A strict-correlation bound on the ground state of three electrons hopping on 5 sites in a row

A finite lattice model has three spin-polarized electrons, at most one per site. The sites are at A 0, B 1, C 2, D 3, E 4. The softened Coulomb pair energy 500/√(r² + 4) is rounded to w = 224, 177, 139, 112 at distances r = 1, 2, 3, 4. A neutralizing background, −(3/5)Σ_j w_ij, gives the rounded site energies v = A −391, B −458, C −481, D −458, E −391. With n_i counting the particles on site i, the Hamiltonian is Ĥ = T + Σ v_i n_i + W, where W is the total repulsion and T hops with amplitude −t = −20 along the bonds AB, BC, CD, DE. E₀ is its lowest eigenvalue.

Bounds are rounded outwards (lower ones down, upper ones up). Gaps come from the printed numbers.

The pair energies are
    B   C   D   E
A 224 177 139 112
B     224 177 139
C         224 177
D             224

Upper bounds. Without hopping, the best configuration (list of occupied sites) is ACE, with repulsion 177 + 112 + 177 = 466 and site energy −1263, so E₀ ≤ −797. A trial vector from diagonalizing 10 states gives E₀ ≤ −839.128, with ⟨n⟩ = A 0.71, B 0.38, C 0.83, D 0.38, E 0.71 (rounding makes them total 3.01). Gaps are relative to the 42.128 that hopping gains.

Lower bounds. For any potential u, Ĥ = (T + Σ (v_i + u_i) n_i) + (W − Σ u_i n_i). The first part describes free fermions, and is at least the sum of its lowest filled levels, which are rounded down here. The second is classical, and is at least its minimum over the 10 configurations.
1. Take u = 0. The filled levels sum to −501.212 − 463.517 − 443.957 = −1408.686. The classical minimum is 466, at ACE. So E₀ ≥ −942.686 (gap 246%).
2. Take u = −v, which leaves bare hopping. The filled levels sum to −34.642 − 20.000 + 0.000 = −54.642. The classical minimum is 466 − 1263 = −797, at ACE. So E₀ ≥ −851.642 (gap 30%).
3. Take the mean field of the trial occupations, Σ_{j≠i} w_ij ⟨n_j⟩, rounded and shifted: u = (0, 147, 58, 147, 0). The filled levels sum to −430.329 − 395.722 − 394.581 = −1220.632. The classical minimum is 540 − 294 = 246, at ABD (tied with BDE). So E₀ ≥ −974.632 (gap 322%).
4. Maximize over u, which is Kohn–Sham theory with the strictly correlated functional, and round: u = (0, 74, 74, 74, 0). The filled levels sum to −429.657 − 407.804 − 395.805 = −1233.266. The classical minimum is 540 − 148 = 392, at ABD (tied with ACD, ACE, BCE and BDE). So E₀ ≥ −841.266 (gap 5.1%).

Before u is rounded, mixtures of the free ground states and of the classical minima share one density, A 0.69, B 0.40, C 0.81, D 0.40, E 0.69 (uncertified; rounding makes them total 2.99). The determinant of the filled levels is itself a trial state, with energy at most −838.3. The gap of 2.138 has two sources: the trial vector lies 0.404 above step 4's sum of levels and 1.734 above its classical minimum. Eight of the vector's likeliest configurations are
configuration | repulsion W | Σu | W − Σu above its minimum | probability
ACE | 177 + 112 + 177 = 466 | 74 | 0 | 0.385
ACD | 177 + 139 + 224 = 540 | 148 | 0 | 0.189
BCE | 224 + 139 + 177 = 540 | 148 | 0 | 0.189
BCD | 224 + 177 + 224 = 625 | 222 | 11 | 0.067
ABE | 224 + 112 + 139 = 475 | 74 | 9 | 0.048
ADE | 139 + 112 + 224 = 475 | 74 | 9 | 0.048
ABD | 224 + 139 + 177 = 540 | 148 | 0 | 0.036
BDE | 177 + 139 + 224 = 540 | 148 | 0 | 0.036

Changing the hopping, with u optimized anew and each gap relative to that hopping's gain:
t | E₀ ≥, with u = 0 | E₀ ≥, best u | E₀ ≤ | gap
5 | −931.8 | −803.71 | −803.13 | 9.5%
15 | −937.7 | −828.14 | −826.33 | 6.2%
20 | −942.7 | −841.266 | −839.128 | 5.1%
50 | −995.7 | −922.13 | −919.04 | 2.5%
100 | −1119.1 | −1058.32 | −1054.72 | 1.4%
300 | −1657.4 | −1604.44 | −1600.39 | 0.50%